Building the Kantorovich potential of three electrons on 6 sites of a square lattice

A finite lattice model has three electrons, at most one per site. The sites are A (1,0), B (2,0), C (0,1), D (1,1), E (0,2), F (0,3):

    A B
  C D
  E
  F

The Coulomb pair energy 100/r is rounded to w = 100, 71, 50, 45, 35, 32, 28 at squared distances r² = 1, 2, 4, 5, 8, 10, 13. The mean occupations are ρ = A 0.45, B 0.15, C 0.8, D 0.95, E 0.55, F 0.1. A plan is a mixture of configurations (lists of occupied sites) with these means, and V is the least mean repulsion of any plan. No quantum state with these occupations has less.

The pair energies are
    B  C   D   E   F
A 100 71 100  45  32
B     45  71  35  28
C        100 100  50
D             71  45
E                100

Given any potential u on the sites, call a configuration's repulsion minus its sum of u its net energy. If c is the lowest of the 20 net energies, averaging gives V ≥ c + Σ u_i ρ_i. Start from the potential of ρ less the one unit of charge nearest the site (its own first), rounded: u = A 140, B 97, C 174, D 174, E 138, F 84. The lowest is ACF, with c = 153 − 140 − 174 − 84 = −245, so V ≥ −245 + 466.35 = 221.35.

If every lowest configuration has at most k electrons in a set S, but ρ(S) > k, raising u on S by δ gains δ(ρ(S) − k), until a fuller configuration ties. Each step scans many sets for an S with a large gain. It lists the configurations that are lowest, then one that ties with them soonest and its present net energy.
1. S = CDE has ρ = 2.3 but gets 1 from ACF. CDF has 2 there, at 195 − 174 − 174 − 84 = −237, so δ = 8. Now u = (140, 97, 182, 182, 146, 84), c = −253, V ≥ 231.75.
2. S = CDE has ρ = 2.3 but gets at most 2 from ACF, CDF. CDE has 3 there, at 271 − 182 − 182 − 146 = −239, so δ = 14. Now u = (140, 97, 196, 196, 160, 84), c = −281, V ≥ 235.95.
3. S = ACD has ρ = 2.2 but gets 2 from CDE, CDF. ACD has 3 there, at 271 − 140 − 196 − 196 = −261, so δ = 20. Now u = (160, 97, 216, 216, 160, 84), c = −321, V ≥ 239.95.
4. S = B has ρ = 0.15 but gets none from ACD, CDE, CDF. BCD has 1 there, at 216 − 97 − 216 − 216 = −313, so δ = 8. Now u = (160, 105, 216, 216, 160, 84), c = −321, V ≥ 241.15.
5. S = ABEF has ρ = 1.25 but gets 1 from ACD, BCD, CDE, CDF. ACE has 2 there, at 216 − 160 − 216 − 160 = −320, so δ = 1. Now u = (161, 106, 216, 216, 161, 85), c = −322, V ≥ 241.4.

The lowest configurations can now be mixed into ρ, and such a plan attains the bound:
probability | configuration | repulsion | sum of u
0.3 | CDE | 100 + 100 + 71 = 271 | 593
0.2 | ACD | 71 + 100 + 100 = 271 | 593
0.2 | ADE | 100 + 45 + 71 = 216 | 538
0.15 | BCD | 45 + 71 + 100 = 216 | 538
0.1 | CDF | 100 + 50 + 45 = 195 | 517
0.05 | ACE | 71 + 45 + 100 = 216 | 538
Hence V = 0.3·271 + 0.2·271 + 0.2·216 + 0.15·216 + 0.1·195 + 0.05·216 = 241.4, which is 35.94 below the mean field, Σ_{i<j} w_ij ρ_i ρ_j ≈ 277.34. Relative to that 35.94, the gap was 56% initially, 27% after step 1, 4.0% after step 3 and 0.70% after step 4.